BeB⁸⁺ at a bond length of 1, lowest δ state: bounding the mean distance from the nucleus of charge 5 from both sides by a moment bootstrap

An electron moves around two fixed nuclei on the z axis: A, of charge 5, at z = −0.5, and B, of charge 4, at z = 0.5. The boron nucleus is A, not B. The electron's distances are a from A and b from B. E is the lowest level with angular momentum 2 about the z axis. In atomic units, without the constant Coulomb energy between A and B,
  H = −∇²/2 + V, with V = −5/a − 4/b.
Take it as known from a trial state that E ≤ −3.85088. The trial state's other means are not bounds, however. The task is to bound the mean distance from the nucleus of charge 5 in the exact state, without a basis set.

The configurations are |a − b| ≤ 1 ≤ a + b. Let c = (a² + b² − 1)/(2ab), the cosine of the angle between the directions to A and B. The lowest state is unique and has no nodes beyond those that its symmetry forces, so it is χ times a function of a and b, where χ = (x + iy)². As ∇²χ = 0, ∇²(χf) = χΔf, where Δf = ∇²f + 2∇χ·∇f/χ. Then
  |∇a|² = 1, |∇b|² = 1, ∇a·∇b = c, Δa = 6/a, Δb = 6/b.
The quantity to bound is the mean of O = a. In the trial state, which comes from a large variational calculation, this mean is about 1.463 (computed).

Let ψ be the lowest state, ⟨X⟩ the mean of X with weight |ψ|², and g = ∇ ln(ψ/χ). For any function f, ⟨f(H − E)⟩ = 0, which after integrating by parts reads
  ⟨f|g|²/2 + f(V − E) − Δf/4⟩ = 0.
For any vector field Y, integrating by parts gives
  ⟨Y·g + div Y/2⟩ = 0,
where div includes the weight |χ|², so that div(h∇v) = ∇h·∇v + hΔv. Here Y and ∇f must stay bounded near the charges, have no jumps, and grow at most like a power, so that no boundary term is left. The bootstrap keeps a few of these identities, forgets that they come from a wave function, and allows any probability distribution of the configuration and of g that satisfies them. The bound is the most extreme mean of any allowed distribution. An identity that this distribution already satisfies can't improve it alone. One that it violates may not either, if other distributions tie with it. To prove a bound, add the identities with multipliers, so that f and Y become sums. Completing the square in g gives
  ⟨f(V − E) − Δf/4 + div Y/2 − |Y|²/(2f)⟩ ≤ 0, provided that f ≥ 0.
As f ≥ 0, this stays true with E raised to −3.85088. Call the function in these brackets U. Then if O + U ≥ C everywhere, ⟨O⟩ ≥ C, and if O − U ≤ C everywhere, ⟨O⟩ ≤ C. “Proved” means that this was verified rigorously for all configurations by Bernstein subdivision. Proved bounds are rounded outwards. Limits are for ε → 0⁺, and a vanishing probability can still add to a mean that is large there. The distributions are rounded, so they meet even the kept identities only to within about 3% of their terms.

Each round scans a list of 26 simple identities for single additions, taking each f with its matching Y. It also looks for groups, by adding all the identities up to some degree and, if they gain, dropping the least useful in turn. It sets aside additions that gain too little, are numerically doubtful, or would bring more than 6 new identities or 14 in all. Of the rest it keeps the one with the largest estimate of ln(old gap/new gap)/(n + 1), even if another has a better bound. Here n is the number of identities added, and the gap is to the trial state's mean of O. Any other additions shown are picked afterwards, and only if their bounds are worse and don't nearly tie. The tests on the distributions also come afterwards, and play no part in the choice.

First the lower bound. Start with (1), (2) and (3):
  (1) f = 1: ⟨|g|²⟩/2 − 5⟨1/a⟩ − 4⟨1/b⟩ − E = 0.
  (2) Y = ∇a: ⟨∇a·g⟩ + 3⟨1/a⟩ = 0.
  (3) Y = ∇b: ⟨∇b·g⟩ + 3⟨1/b⟩ = 0.
With f = 0.15 and Y = 0.4∇a + 0.2∇b, ⟨O⟩ ≥ 0.71 is proved.
The allowed distribution with the smallest ⟨O⟩ is about this one (computed), which no wave function has:
  probability 1 at a = 0.73, b = 1.73 (on the axis, on the side of A), with g = −2.67∇a − 1.33∇b
  probability 0.8ε at a = 1 + ε, b = ε (at B), with g = −2.67∇a − 1.33∇b

Round 1. Some of the candidate identities, tested on this distribution with E = −3.85088:
  (4) f = b²: ⟨b²|g|²⟩/2 − 7/2 − 5⟨b²/a⟩ − 4⟨b⟩ − E⟨b²⟩ = 0.
    Here the left side is 23.9 − 3.5 − 20.5 − 6.9 + 11.5 ≈ 4.5.
  (5) Y = b²∇a: ⟨b²∇a·g⟩ + 3⟨b²/a⟩ + ⟨bc⟩ = 0.
    Here the left side is −12.0 + 12.3 + 1.7 ≈ 2.0.
  (6) Y = b²∇b: ⟨b²∇b·g⟩ + 4⟨b⟩ = 0.
    Here the left side is −12.0 + 6.9 ≈ −5.1.
  (7) f = b: ⟨b|g|²⟩/2 − 3⟨1/b⟩/2 − 4 − 5⟨b/a⟩ − E⟨b⟩ = 0.
    Here the left side is 13.8 − 2.1 − 4.0 − 11.8 + 6.7 ≈ 2.6.
  (8) Y = b∇a: ⟨b∇a·g⟩ + 3⟨b/a⟩ + ⟨c⟩/2 = 0.
    Here the left side is −6.92 + 7.11 + 0.50 ≈ 0.69.
Adding identities to those kept so far would give (computed):
  (4), (5) and (6): ⟨O⟩ ≥ 1.13
  (7) and (8): ⟨O⟩ ≥ 1.25
Keep (7) and (8). Leaving one of them out would give, for example (computed):
  (7) alone: ⟨O⟩ ≥ 0.77
With f = 0.739 + 0.45b and Y = (0.5 + 1.5b)∇a + 1.57∇b, ⟨O⟩ ≥ 1.24 is proved.
The allowed distribution with the smallest ⟨O⟩ is about this one (computed), which no wave function has:
  probability 0.574 at a = 1.07, b = 1.05 (on the side of B), with g = −1.71∇a − 1.3∇b
  probability 0.26 at a = 1.38, b = 2.38 (on the axis, on the side of A), with g = −2.25∇a − 0.867∇b
  probability 0.15 at a = 1.86, b = 0.86 (on the axis, on the side of B), with g = −1.59∇a − 1.39∇b
  probability 0.016 at a = 0.2, b = 0.8 (between A and B, on the side of A), with g = −1.55∇a − 1.43∇b

Round 2. Some of the candidate identities, tested on this distribution with E = −3.85088:
  (9) Y = a∇a: ⟨a∇a·g⟩ + 7/2 = 0.
    Here the left side is −3.44 + 3.50 ≈ 0.06.
  (10) f = ab: ⟨ab|g|²⟩/2 − 3⟨a/b⟩/2 − 3⟨b/a⟩/2 − 4⟨a⟩ − 5⟨b⟩ − ⟨c⟩/2 − E⟨ab⟩ = 0.
    Here the left side is 7.50 − 1.60 − 1.72 − 5.02 − 6.82 − 0.36 + 6.71 ≈ −1.31.
  (11) Y = ab∇a: ⟨ab∇a·g⟩ + 7⟨b⟩/2 + ⟨ac⟩/2 = 0.
    Here the left side is −4.95 + 4.77 + 0.49 ≈ 0.31.
  (12) Y = ab∇b: ⟨ab∇b·g⟩ + 7⟨a⟩/2 + ⟨bc⟩/2 = 0.
    Here the left side is −4.83 + 4.39 + 0.53 ≈ 0.09.
  (13) f = a: ⟨a|g|²⟩/2 − 3⟨1/a⟩/2 − 5 − 4⟨a/b⟩ − E⟨a⟩ = 0.
    Here the left side is 5.16 − 1.33 − 5.00 − 4.26 + 4.83 ≈ −0.60.
  (14) Y = a∇b: ⟨a∇b·g⟩ + 3⟨a/b⟩ + ⟨c⟩/2 = 0.
    Here the left side is −3.33 + 3.19 + 0.36 ≈ 0.22.
  (15) Y = b∇b: ⟨b∇b·g⟩ + 7/2 = 0.
    Here the left side is −3.67 + 3.50 ≈ −0.17.
  (16) f = a²: ⟨a²|g|²⟩/2 − 7/2 − 4⟨a²/b⟩ − 5⟨a⟩ − E⟨a²⟩ = 0.
    Here the left side is 7.04 − 3.50 − 5.75 − 6.28 + 6.44 ≈ −2.05.
  (17) Y = a²∇a: ⟨a²∇a·g⟩ + 4⟨a⟩ = 0.
    Here the left side is −4.69 + 5.02 ≈ 0.33.
  (18) Y = a²∇b: ⟨a²∇b·g⟩ + 3⟨a²/b⟩ + ⟨ac⟩ = 0.
    Here the left side is −4.57 + 4.31 + 0.98 ≈ 0.72.
Adding identities to those kept so far would give (computed):
  (9): no gain (meaning under about 1% of what is left to gain)
  (10), (11) and (12): ⟨O⟩ ≥ 1.264
  (9), (13) and (14): ⟨O⟩ ≥ 1.299
  (9), (13), (15), (16) and (17): ⟨O⟩ ≥ 1.419
  (16), (17) and (18): ⟨O⟩ ≥ 1.253
Keep (9), (13), (15), (16) and (17). Leaving one of them out would give, for example (computed):
  (13), (15), (16) and (17) alone: ⟨O⟩ ≥ 1.312
  (9), (13), (15) and (16) alone: ⟨O⟩ ≥ 1.407
With f = 3.688 − 1.22a − 0.017b + 0.18a² and Y = (4.97 − 2.1a + 0.7b + 0.3a²)∇a + (3.55 − 0.7b)∇b, ⟨O⟩ ≥ 1.417 is proved.
The allowed distribution with the smallest ⟨O⟩ is about this one (computed), which no wave function has:
  probability 0.416 at a = 1.96, b = 2.02 (on the side of A), with g = −1.75∇a − 1.09∇b
  probability 0.3 at a = 0.9, b = 1.3 (on the side of A), with g = −1.56∇a − 0.973∇b
  probability 0.27 at a = 1.24, b = 0.87 (on the side of B), with g = −1.41∇a − 1.21∇b
  probability 0.014 at a = 0.5, b = 1.5 (on the axis, on the side of A), with g = −1.63∇a − 0.807∇b

Round 3. Some of the candidate identities, tested on this distribution with E = −3.85088:
  (11) as above.
    Here the left side is −5.87 + 5.20 + 0.55 ≈ −0.12.
  (4) as above.
    Here the left side is 8.44 − 3.50 − 8.29 − 5.94 + 9.40 ≈ 0.11.
  (5) as above.
    Here the left side is −6.21 + 4.97 + 1.15 ≈ −0.09.
  (6) as above.
    Here the left side is −5.94 + 5.94 ≈ 0.00.
  (14) as above.
    Here the left side is −3.37 + 3.00 + 0.37 ≈ 0.00.
Adding identities to those kept so far would give (computed):
  (11): ⟨O⟩ ≥ 1.428
  (4), (5) and (6): ⟨O⟩ ≥ 1.426
  (14): no gain
Keep (11). With f = 3.938 − 1.03a + 0.122b + 0.07a² and Y = (5.02 − 1.8a + 1.33b + 0.14a² − 0.17ab)∇a + (4.12 − 0.68b)∇b, ⟨O⟩ ≥ 1.426 is proved.
One more round was tried, but did not end in a better proved bound.

Now the upper bound. Start with (1), (2) and (3).
No bound is found with these alone, so the search first adds (13), (14) and (15).
With f = 0.492 + 0.51a and Y = 1.44∇a + (0.14 + 1.2a − 0.23b)∇b, ⟨O⟩ ≤ 1.561 is proved.
The allowed distribution with the largest ⟨O⟩ is about this one (computed), which no wave function has:
  probability 0.866 at a = 1.28, b = 1.51 (on the side of A), with g = −1.26∇a − 1.16∇b
  probability 0.13 at a = 3.5, b = 2.5 (on the axis, on the side of B), with g = −0.632∇a − 1.65∇b
  probability 0.004 at a = 0.95, b = 0.05 (between A and B, on the side of B), with g = −1.47∇a − 1.3∇b

Round 1. Some of the candidate identities, tested on this distribution with E = −3.85088:
  (8) as above.
    Here the left side is −3.53 + 3.34 + 0.39 ≈ 0.20.
  (7) as above.
    Here the left side is 4.21 − 1.06 − 4.00 − 5.57 + 6.29 ≈ −0.13.
  (16) as above.
    Here the left side is 7.8 − 3.5 − 6.6 − 7.8 + 11.6 ≈ 1.5.
  (17) as above.
    Here the left side is −6.67 + 6.27 ≈ −0.40.
  (18) as above.
    Here the left side is −6.63 + 4.95 + 1.29 ≈ −0.39.
  (9) as above.
    Here the left side is −3.41 + 3.50 ≈ 0.09.
Adding identities to those kept so far would give (computed):
  (8): ⟨O⟩ ≤ 1.534
  (7) and (8): ⟨O⟩ ≤ 1.520
  (16), (17) and (18): ⟨O⟩ ≤ 1.492
  (9): ⟨O⟩ ≤ 1.546
Keep (16), (17) and (18). Leaving one of them out would give, for example (computed):
  (16) and (17) alone: ⟨O⟩ ≤ 1.546
  (16) and (18) alone: ⟨O⟩ ≤ 1.530
With f = 0.428 − 0.031a + 0.292a² and Y = (0.7 + 0.28a²)∇a + (0.38 + 0.04a − 0.155b + 0.5a²)∇b, ⟨O⟩ ≤ 1.494 is proved.
The allowed distribution with the largest ⟨O⟩ is about this one (computed), which no wave function has:
  probability 0.539 at a = 1.11, b = 1.19 (on the side of A), with g = −1.39∇a − 1.14∇b
  probability 0.31 at a = 1.68, b = 2 (on the side of A), with g = −1.24∇a − 1.29∇b
  probability 0.12 at a = 2.6, b = 1.6 (on the axis, on the side of B), with g = −1.12∇a − 1.56∇b
  probability 0.027 at a = 2.3, b = 3.3 (on the axis, on the side of A), with g = −1.15∇a − 1.37∇b
  probability 0.004 at a = 0.9, b = 0.1 (between A and B, on the side of B), with g = −1.46∇a − 1.27∇b
  probability 0.021ε at a = ε, b = 1 + ε (at A), with g = −1.64∇a − 0.526∇b

Round 2. Some of the candidate identities, tested on this distribution with E = −3.85088:
  (4) as above.
    Here the left side is 7.7 − 3.5 − 8.5 − 6.2 + 10.0 ≈ −0.5.
  (5) as above.
    Here the left side is −6.09 + 5.08 + 1.22 ≈ 0.21.
  (6) as above.
    Here the left side is −6.03 + 6.17 ≈ 0.14.
  (10) as above.
    Here the left side is 7.41 − 1.52 − 1.62 − 5.99 − 7.71 − 0.37 + 9.47 ≈ −0.33.
  (11) as above.
    Here the left side is −5.81 + 5.40 + 0.60 ≈ 0.19.
  (12) as above.
    Here the left side is −5.75 + 5.24 + 0.61 ≈ 0.10.
Adding identities to those kept so far would give (computed):
  (4), (5) and (6): ⟨O⟩ ≤ 1.4873
  (10), (11) and (12): ⟨O⟩ ≤ 1.4775
  (5): ⟨O⟩ ≤ 1.4918
Keep (10), (11) and (12). Leaving one of them out would give, for example (computed):
  (10) and (11) alone: ⟨O⟩ ≤ 1.4799
  (10) and (12) alone: ⟨O⟩ ≤ 1.4870
With f = 1.0752 + 0.441a + 0.186a² − 0.024ab and Y = (2.086 + 0.1a² + 0.3ab)∇a + (0.736 + 1.25a − 0.058b + 0.3a² − 0.3ab)∇b, ⟨O⟩ ≤ 1.478 is proved.
The allowed distribution with the largest ⟨O⟩ is about this one (computed), which no wave function has:
  probability 0.455 at a = 1.09, b = 1.16 (on the side of A), with g = −1.48∇a − 1.15∇b
  probability 0.36 at a = 1.73, b = 1.69 (on the side of B), with g = −1.4∇a − 1.21∇b
  probability 0.075 at a = 2.5, b = 1.5 (on the axis, on the side of B), with g = −1.18∇a − 1.39∇b
  probability 0.06 at a = 2.4, b = 3.4 (on the axis, on the side of A), with g = −1.7∇a − 0.937∇b
  probability 0.039 at a = 0.53, b = 1.53 (on the axis, on the side of A), with g = −1.76∇a − 0.858∇b
  probability 0.011 at a = 0.75, b = 0.25 (between A and B, on the side of B), with g = −1.46∇a − 1.18∇b

Round 3. Some of the candidate identities, tested on this distribution with E = −3.85088:
  (9) as above.
    Here the left side is −3.49 + 3.50 ≈ 0.01.
  (4) as above.
    Here the left side is 8.19 − 3.50 − 8.43 − 6.06 + 9.99 ≈ 0.19.
  (5) as above.
    Here the left side is −6.31 + 5.06 + 1.20 ≈ −0.05.
  (6) as above.
    Here the left side is −6.19 + 6.06 ≈ −0.13.
  (8) as above.
    Here the left side is −3.60 + 3.25 + 0.37 ≈ 0.02.
Adding identities to those kept so far would give (computed):
  (9): ⟨O⟩ ≤ 1.4715
  (4), (5) and (6): ⟨O⟩ ≤ 1.4736
  (8): ⟨O⟩ ≤ 1.4753
Keep (9). With f = 0.34938 + 0.791a + 0.081a² − 0.009ab and Y = (0.982 + 0.8a − 0.09a² + 0.2ab)∇a + (0.199 + 1.13a − 0.0153b + 0.3a² − 0.22ab)∇b, ⟨O⟩ ≤ 1.4718 is proved.
One more round was tried, but did not end in a better proved bound.

Together, 1.426 ≤ ⟨O⟩ ≤ 1.4718.